Weighted cluster bounds for the ionic Hubbard model on the diamond chain at n = 5/6

Spin-½ electrons move on an infinite one-dimensional lattice with sites A, B and C in each cell. Each cell's bonds, with the far end's cell offset in brackets, are A–B, A–C, B–A(1), C–A(1). Coordination numbers are 4 for A, and 2 for B and C.

  H = −Σ_bonds t T_ij + Σ_sites [U d_i + ε n_i],

with T_ij = Σ_σ (c†_iσ c_jσ + h.c.), n_i = n_i↑ + n_i↓ and d_i = n_i↑ n_i↓. Here t = 1 and U = 1; ε = 2 on A; ε = −2 on B and C. There are n = 5/6 electrons per site, or 5/2 per cell, and e is the ground-state energy per site. How well do clusters of 2 to 8 sites, and stars, bound e from below?

Bounds are rounded outwards (lower ones down, upper ones up), and levels are rounded down unless marked “about”. Unless stated otherwise, gaps and percentages come from the printed numbers.

Single bonds. Sharing each site's terms equally among its bonds writes H − μ Σ n_i, with μ = −2.9, as a sum of two-site operators h.
  4 per cell (1 = A, 2 = B): h = −T_12 + 0.25 d_1 + 0.5 d_2 + 1.225 n_1 + 0.45 n_2. Its covalent and two ionic singlets form [[1.675, −√2, −√2], [−√2, 2.7, 0], [−√2, 0, 1.4]]. With N = 0 to 4 electrons the lowest levels are 0, −0.2350, −0.2324, 1.8536 and 4.1.
A cell has ⟨Σ n_i⟩ = 2.5, so e ≥ [4 × (−0.235) − 2.9 × 2.5]/3 = −2.7300.

Stars. Give each site its own terms, with μ = −1, and half of each of its bonds. Its neighbours then enter through a single orbital 2, with hopping ½√(Σt²).
  A: Σt² = 4 × 1², so h = −T_12 + d_1 + 3 n_1, with lowest levels 0, 1.5 − 0.5√13 ≥ −0.3028, −0.5995, 5 − √5 ≥ 2.7639 and 7 for N = 0 to 4.
  B and C: Σt² = 2 × 1², so h = −√0.5 T_12 + d_1 − n_1, with lowest levels 0, −0.5 − 0.5√3 ≥ −1.3661, −2.2470, −1 − 0.5√2 ≥ −1.7072 and −1 for N = 0 to 4.
So e ≥ [−0.5995 + 2 × (−2.2470) − 1 × 2.5]/3 ≥ −2.5312.

Upper bounds come from trial states. Uncorrelated sites, filled at random so as to minimize just the on-site terms, have energy −1.5. A Hartree–Fock state in a quadrupled cell (local spins up to 0.33, hardly any net spin) gives e ≤ −2.0165. Matrix-product states of bond dimension 16, 40 and 100 give e ≤ −2.0218, −2.0224 and −2.0233. A gap is the distance from a lower bound to −2.0233, relative to the energy −1.5 + 2.0233 = 0.5233 gained over the uncorrelated sites.

Anderson's clusters. Averaging a ground state over the lattice's symmetries keeps its energy and gives equivalent terms equal means. The equivalent sites are B ~ C. So if a cluster operator h has the same total coefficient, for each type of term, as one cell of H − μ Σ n_i, then 3e − 2.5μ = ⟨h⟩, which is at least the lowest level λ of h over all sectors of particle number and Sᶻ. Each bound has its own best μ, and a cluster's means refer to a mixture of the lowest states of h with the right density. The table gives the lower bound on e when each total is shared equally, and when the shares are optimized. Sites are named by position, so B1 is site B of cell 1.
row | sites | shape | bonds | largest sector | equal weights | optimized | gap | seconds
(a) | A0 B0 C0 | path | 2 | 9 | −2.4716 | −2.4716 | 86% | <0.1
(b) | A0 B0 A1 | path | 2 | 9 | −2.7082 | −2.7082 | 131% | <0.1
(c) | A0 B0 C0 A1 | 4-ring | 4 | 36 | −2.3157 | −2.3157 | 56% | <0.1
(d) | A0 B0 C0 A1 B1 | 4-ring, one dangling site | 5 | 100 | −2.2232 | −2.1751 | 29% | 0.2
(e) | A0 B0 C0 A1 B1 C1 | 4-ring, two dangling sites | 6 | 400 | −2.1576 | −2.0770 | 10% | 0.6
(f) | A0 B0 C0 A1 B1 C1 A2 | two 4-rings | 8 | 1225 | −2.1760 | −2.0628 | 7.5% | 1
(g) | A0 B0 C0 A1 B1 C1 A2 B2 | two 4-rings, one dangling site | 9 | 4900 | −2.1419 | −2.0611 | 7.2% | 5
With equal weights (f) loses to some smaller cluster. Optimized, (e) with 6 sites beats every equal-weight row.

Number the sites as listed, from 1. Row (d) has bonds 12 13 24 34 45. Its optimized weights, at μ = −1.71, round to
  h = −0.69(T_12 + T_13)/2 − 2.38(T_24 + T_34)/2 − 0.93 T_45 − 0.08 d_1 + 1.08 d_4 + 1.96(d_2 + d_3)/2 + 0.04 d_5 + 0.41 n_1 + 3.3 n_4 − 0.67(n_2 + n_3)/2 + 0.09 n_5.
With 0, 1, 2, … electrons the lowest levels are about 0.00, −1.22, −2.231, −2.251, −2.250, −2.19, −1.70, −1.02, −0.36, 4.08, 9.26. The proved minimum gives e ≥ [−2.2513 − 1.71 × 2.5]/3 ≥ −2.1755. A separate certificate, not shown, has less rounded coefficients, and its own minimum over all particle numbers gives −2.1751.

Row (e) has bonds 12 13 24 34 45 46. Its optimized weights, at μ = −1.55, round to
  h = −0.37(T_12 + T_13)/2 − 1.99(T_24 + T_34)/2 − 1.64(T_45 + T_46)/2 − 0.07 d_1 + 1.07 d_4 + 1.59(d_2 + d_3)/2 + 0.41(d_5 + d_6)/2 + 0.17 n_1 + 3.38 n_4 − 0.72(n_2 + n_3)/2 − 0.18(n_5 + n_6)/2.
The levels are about 0.00, −1.06, −1.99, −2.17, −2.334, −2.357, −2.350, −2.25, −1.98, −1.60, −1.20, 3.16, 8.30. The proved minimum gives e ≥ [−2.3566 − 1.55 × 2.5]/3 = −2.0772. A separate certificate with less rounded coefficients gives −2.0770.

Row (g) has bonds 12 13 24 34 45 46 57 67 78. In its certificate, at μ = −1.58, h is the sum over rows of the coefficient times the average of the operators.
operators | equal share | mean at equal shares (uncertified) | optimized coefficient, rounded
T_ij, total −4:
  T_12, T_13 | 2/9 | 0.82 | −0.21
  T_24, T_34 | 2/9 | 0.72 | −1.69
  T_45, T_46 | 2/9 | 0.68 | −1.72
  T_57, T_67 | 2/9 | 0.83 | −0.32
  T_78 | 1/9 | 0.80 | −0.06
d_i on A, total 1:
  d_1 | 1/3 | 0.01 | 0.02
  d_4 | 1/3 | 0.03 | 0.91
  d_7 | 1/3 | 0.02 | 0.07
d_i on B and C, total 2:
  d_2, d_3 | 2/5 | 0.18 | 0.88
  d_5, d_6 | 2/5 | 0.27 | 1.06
  d_8 | 1/5 | 0.16 | 0.06
n_i on A, total 3.58:
  n_1 | 1/3 | 0.23 | 0.11
  n_4 | 1/3 | 0.34 | 3.22
  n_7 | 1/3 | 0.34 | 0.25
n_i on B and C, total −0.84:
  n_2, n_3 | 2/5 | 0.99 | −0.35
  n_5, n_6 | 2/5 | 1.21 | −0.45
  n_8 | 1/5 | 1.11 | −0.04
The levels are about 0.00, −0.93, −1.78, −2.00, −2.185, −2.232, −2.232, −2.235, −2.204, −2.03, −1.82, −1.58, −1.34, −0.89, −0.41, 3.70, 8.48. The proved minimum gives e ≥ [−2.2348 − 1.58 × 2.5]/3 = −2.0616. A separate certificate with less rounded coefficients gives −2.0611. Equal weights let ⟨n_5⟩ exceed ⟨n_2⟩ by 0.22, and the optimum brings both to about 1.11.

Reweighting (g) gains 0.0808, or 68% of its gap at equal weights. By the unrounded bounds of separate runs, reweighting only n_i gives 7% of that gain, only T_ij gives 6% and only d_i gives 5%. Reweighting all but n_i gives 20%, all but T_ij gives 17% and all but d_i gives 93%.

The gap 0.0378 of (g) splits among the terms of H by the difference of their uncertified means:
term | coefficient per site | mean in the bound | in the best trial state | part of the gap
T_ij | −4/3 | 0.6836 | 0.6461 | 0.050
d_i on A | 1/3 | 0.0179 | 0.0158 | −0.001
d_i on B and C | 2/3 | 0.1879 | 0.2039 | 0.011
n_i on A | 2/3 | 0.2894 | 0.2727 | −0.011
n_i on B and C | −4/3 | 1.1053 | 1.1137 | −0.011

Result: −2.0611 ≤ e ≤ −2.0233, a gap of 7.2%. The lower bound comes from the separate certificate for row (g). The best mean-field energy found, −2.0165, is too high by 0.0068 to 0.0446.